A one-dimensional cluster A₂BC with contact forces

The real line holds two bosons A of mass 1, one particle B of mass 9 and one particle C of mass 9. H = Σpᵢ²/2mᵢ + Σgᵢⱼδ(xᵢ − xⱼ) over six pairs (ħ = 1), where g(AA) = −2, g(AB) = −2, g(AC) = −1 and g(BC) = −4. Is A₂BC stable, and where is the bottom E of its spectrum?

Decimal bounds, including those on the margin of stability, are rounded outwards (lower ones down, upper ones up). Percentages come from the printed bounds.

A pair of reduced mass μ has the cusp exp(−κ|x|), with κ = −μg: κ(AA) = 2 × 1/2 = 1, κ(AB) = 2 × 9/10 = 9/5, κ(AC) = 1 × 9/10 = 9/10 and κ(BC) = 4 × 9/2 = 18. So A₂ is bound at −½ × 1 × 2 = −1, AB is bound at −½ × 9/5 × 2 = −9/5, AC is bound at −½ × 9/10 × 1 = −9/20 and BC is bound at −½ × 18 × 4 = −36.

Hall–Post: the internal kinetic energy is the sum of the pairs' relative ones with weights (mᵢ + mⱼ)/20, and each weight divides that pair's energy. That gives E ≥ −1/(1/10) − 2 × (9/5)/(1/2) − 2 × (9/20)/(1/2) − 36/(9/10) = −59.

Barta: E is at least the least Hψ/ψ of any positive ψ. The product ψ of the six cusps cancels every δ, and decays in each gap at the rate a = Σκ of the pairs spanning it. With vᵢ = −∂ᵢ ln ψ/mᵢ, the six orderings up to reflection have
ordering | a | v | Hψ/ψ = −Σ½mv² | probability, rounded to sum to 1
AABC | 37/10, 27/5, 99/5 | −37/10, −17/10, −8/5, 11/5 | −1369/200 − 289/200 − 288/25 − 1089/50 = −4159/100 | 0.2654
AACB | 37/10, 27/5, 108/5 | −37/10, −17/10, −9/5, 12/5 | −1369/200 − 289/200 − 729/50 − 648/25 = −4879/100 | 0.2433
ABAC | 37/10, 217/10, 99/5 | −37/10, −2, 19/10, 11/5 | −1369/200 − 18 − 361/200 − 1089/50 = −4843/100 | 0.0661
ABCA | 37/10, 217/10, 37/10 | −37/10, −2, 2, 37/10 | −1369/200 − 18 − 18 − 1369/200 = −4969/100 | 0.3534
ACAB | 37/10, 217/10, 108/5 | −37/10, −2, 1/10, 12/5 | −1369/200 − 18 − 1/200 − 648/25 = −5077/100 | 0.0605
BAAC | 108/5, 217/10, 99/5 | −12/5, −1/10, 19/10, 11/5 | −648/25 − 1/200 − 361/200 − 1089/50 = −4951/100 | 0.0113
The least value, in ACAB, proves E ≥ −5077/100 = −50.7700. The probabilities go as 1/Πa, and averaging with their unrounded values gives E ≤ −47.3014.

The v need not be a gradient. Squaring ∂ᵢ + mᵢvᵢ proves E ≥ −max Σ½mv² whenever the separation speeds of two neighbours, before and after their exchange, add up to at least −2g: 4 for AA, 4 for AB, 2 for AC and 8 for BC. The optimum rounds to this, with v reversed and negated in mirror images.
ordering | v | Σ½mv²
AABC | −4.15, −2.15, −1.64, 2.33 | 47.45575
AACB | −3.99, −1.99, −1.68, 2.35 | 47.49215
ABAC | −3.78, −1.96, 1.53, 2.2 | 47.38185
ABCA | −3.43, −1.99, 2.01, 3.34 | 47.46115
ACAB | −3.58, −1.91, −0.22, 2.34 | 47.48905
BAAC | −2.35, −0.17, 1.83, 2.16 | 47.53535
In ABCA, for instance, AB has 1.44 + 2.56 = 4 with BACA, BC has 4 + 4 = 8 with ACBA and CA has 1.33 + 0.67 = 2 with ABAC. Hence E ≥ −47.53535.

For an upper bound, let the rate in a gap depend freely on the two groups that it separates: a = 3.7 for A–ABC, 21.4 for B–A₂C, 20.3 for C–A₂B, 5.8 for A₂–BC and 21.6 for AB–AC.
ordering | probability | v | Σ½mv² | contacts Σga
AABC | 0.2505 | −3.7, −2.1, −29/18, 203/90 | 43.62 | −7.4 − 11.6 − 81.2 = −100.2
AACB | 0.2377 | −3.7, −2.1, −26/15, 107/45 | 48.01 | −7.4 − 5.8 − 85.6 = −98.8
ABAC | 0.0673 | −3.7, −179/90, 1.3, 203/90 | 48.38 | −7.4 − 43.2 − 20.3 = −70.9
ABCA | 0.3691 | −3.7, −179/90, 179/90, 3.7 | 49.29 | −7.4 − 86.4 − 3.7 = −97.5
ACAB | 0.0638 | −3.7, −179/90, 0.2, 107/45 | 50.11 | −3.7 − 21.6 − 42.8 = −68.1
BAAC | 0.0116 | −107/45, −0.2, 1.3, 203/90 | 49.20 | −42.8 − 43.2 − 20.3 = −106.3
The unrounded entries give E ≤ −47.3645, and sums of 3, 8 and 24 such functions, with identical particles told apart and then symmetrized, give −47.3759, −47.4054 and −47.4116 (1.1 s).

Against E ≤ −47.4116, relative gaps are 24% for Hall–Post, 7.1% for Barta and 0.11% for the unrounded v, whose bound is −47.4642 (20 ms). Uncertified, the optimum's multipliers (and the trial state) give probability 0.400 (0.384) to ABCA, 0.228 (0.240) to AABC and 0.227 (0.234) to AACB, the trial state's three likeliest orderings, while ⟨δ⟩ is 2.11 (2.07) for AA, 3.06 (3.05) for AB, 2.93 (2.94) for AC and 18.15 (18.15) for BC.

The same bound on the fragments gives thresholds of at least −39.9937 for A + ABC, −37 for A₂ + BC, at least −6.1753 for C + A₂B, at least −2.5855 for B + A₂C and −9/4 for AB + AC. So A₂BC is stable, by at least 7.4179, or about 16% of |E|.